Density-matrix conditions for a 12-site piece of the triangular lattice in the Hubbard model

The sites, with one orbital each, lie on a triangular grid:

     1   2   3   4   5
   6       7       8   9
10  11  12

The 16 nearest-neighbour bonds are 1–2–3–4–5, 8–9, 10–11–12, 1–6, 2–7, 3–7, 4–8, 5–8, 5–9, 6–10, 6–11 and 7–12. The Hamiltonian is H = −t Σ hᵢⱼ + U Σ nᵢ↑nᵢ↓, where hᵢⱼ = Σσ (c†ᵢσ cⱼσ + h.c.) hops along a bond. Here t = 1 and U = 4, so energies are in units of t.

We bound E₀, the lowest energy of this finite lattice model with six electrons and any spin, by minimizing ⟨H⟩ under conditions that every two-electron density matrix obeys. The dual solutions are verified in interval arithmetic.

Bounds are rounded outwards (lower ones down, upper ones up). Gaps, gains and their percentages come from the printed numbers.

The one-electron levels are −2.774, −2.476, −2, −1, −0.410, 0.250, 1 (three times), 1.451, 1.960 and 2, so six free electrons close a shell below a gap of 1.000. The best determinant found, which breaks spin symmetry with |n↑ − n↓| up to 0.17, gives E₀ ≤ −11.2729 and a Lanczos vector of spin 0 over 48,400 determinants gives E₀ ≤ −12.3241, a correlation energy of 1.0512.

Averaged over spin rotations and the four permutations of the sites that preserve H, the one- and two-electron density matrices have 2169 distinct entries, which fix ⟨H⟩ and are tied by ⟨Σnᵢ⟩ = 6 and ⟨c†c(Σnᵢ − 6)⟩ = 0. Condition D asks for ⟨A†A⟩ ≥ 0 for every combination A of products cc, which gives blocks of 78 singlet and 66 triplet pairs. Alone, it lets all 15 electron pairs take the ground state of two electrons with the one-body terms divided by 5. That energy is at least −1.0580 for a singlet and −1.0500 for a triplet, so E₀ ≥ 15×(−1.0580) = −15.8700. This puts 4.69 electrons in one orbital.

Q does the same for c†c†, and G for c†c less a constant, with 144 charge and 144 spin operators. T1 and T2 ask for ⟨A†A + AA†⟩ ≥ 0 with A made of ccc or of c†cc, in which three-electron terms cancel. Here their terms lie on at most two sites or on one of the 20 connected triples. Symmetry splits the blocks further.

conditions | largest block | seconds | E₀ ≥ | gap/correlation energy
DQ | 43 | 7.5 | −13.396 | 102%
DG | 74 | 8.8 | −12.4071 | 7.9%
DQG | 74 | 9.4 | −12.3789 | 5.2%
DQG + T1 | 86 | 12 | −12.3778 | 5.1%
DQG + T2 terms within a bond | 74 | 11 | −12.3782 | 5.1%
DQG + T2 terms on any two sites | 206 | 16 | −12.3698 | 4.3%
DQG + T1 + T2 | 266 | 21 | −12.3526 | 2.7%

The optima found violate the missing conditions by these lowest eigenvalues, for A with a unit vector of coefficients over distinct products of spin orbitals.

optimum | Q (singlet, triplet) | G (charge, spin) | T1 (spin ½, 3/2) | T2 (spin ½, 3/2)
D | −1.9, −1.9 | −4.4, −9.4 | −1.5, −0.67 | −3.4, −3.3
DQ | imposed | −0.092, −0.18 | −0.025, −0.010 | −0.18, −0.18
DG | −0.059, ≥ 0 | imposed | −0.016, ≥ 0 | −0.015, −0.0030
DQG | imposed | imposed | −0.0010, ≥ 0 | −0.0064, −0.0016
DQG + T1 | imposed | imposed | imposed | −0.0059, −0.0018

A most violated T2 operator at the DQG optimum has 7%, 76% and 17% of its weight on one, two and three sites. Of the 0.0263 that T1 and T2 gain together, T1 alone brings 4% and T2 within bonds 3%. Taking one block out of DQG lowers its unrounded bound by 0.921 for D's singlets, 0.302 for G's spin block, 0.028 for Q's singlets, 0.013 for G's charge block and 0.009 for D's triplets, and by under 0.001 for Q's triplets. Some of the uncertified optimal moments compare with the symmetry-averaged trial state's as follows.

moment | DQ | DQG | all five | trial state
⟨n₁⟩ | 0.235 | 0.269 | 0.267 | 0.254
⟨n₂⟩ | 0.579 | 0.575 | 0.578 | 0.582
⟨n₃⟩ | 0.570 | 0.561 | 0.561 | 0.563
⟨n₄⟩ | 0.480 | 0.474 | 0.470 | 0.466
⟨n₅⟩ | 0.587 | 0.572 | 0.571 | 0.573
⟨n₁↑n₁↓⟩ | 0.0001 | 0.002 | 0.003 | 0.004
⟨n₂↑n₂↓⟩ | 0.011 | 0.033 | 0.034 | 0.036
⟨n₃↑n₃↓⟩ | 0.011 | 0.031 | 0.033 | 0.035
⟨n₄↑n₄↓⟩ | 0.004 | 0.021 | 0.022 | 0.022
⟨n₅↑n₅↓⟩ | 0.011 | 0.039 | 0.040 | 0.040
⟨h₁₂⟩ | 0.499 | 0.525 | 0.524 | 0.509
⟨h₁₆⟩ | 0.529 | 0.559 | 0.556 | 0.543
⟨h₂₃⟩ | 1.034 | 1.003 | 1.012 | 1.025
⟨h₂₇⟩ | 1.086 | 1.050 | 1.057 | 1.073
⟨h₃₄⟩ | 0.521 | 0.522 | 0.513 | 0.497
⟨S₁·S₂⟩ | −0.018 | −0.020 | −0.019 | −0.017
⟨S₁·S₆⟩ | −0.026 | −0.024 | −0.022 | −0.020
⟨S₂·S₃⟩ | −0.209 | −0.137 | −0.138 | −0.142
⟨S₂·S₇⟩ | −0.240 | −0.161 | −0.163 | −0.168
natural occupation 2 | 1.958 | 1.923 | 1.917 | 1.908
natural occupation 3 | 1.843 | 1.836 | 1.856 | 1.899
natural occupation 4 | 0.042 | 0.086 | 0.087 | 0.067
natural occupation 5 | 0.041 | 0.048 | 0.044 | 0.042

As U varies, the first three rungs give these lower bounds.

U | best determinant | trial spin | E₀ ≤ | DQ | DG | DQG | last gap/correlation energy
−4 | −17.952 | 0 | −19.626 | −61.790 | −19.692 | −19.685 | 3.5%
1 | −13.6788 | 0 | −13.7607 | −13.957 | −13.7656 | −13.7637 | 3.7%
2 | −12.868 | 0 | −13.172 | −13.680 | −13.194 | −13.186 | 4.6%
4 | −11.2729 | 0 | −12.3241 | −13.396 | −12.4071 | −12.3789 | 5.2%
8 | −9.236 | 0 | −11.374 | −13.170 | −11.638 | −11.566 | 9.0%
16 | −8.417 | 0 | −10.595 | −13.024 | −11.130 | −11.029 | 20%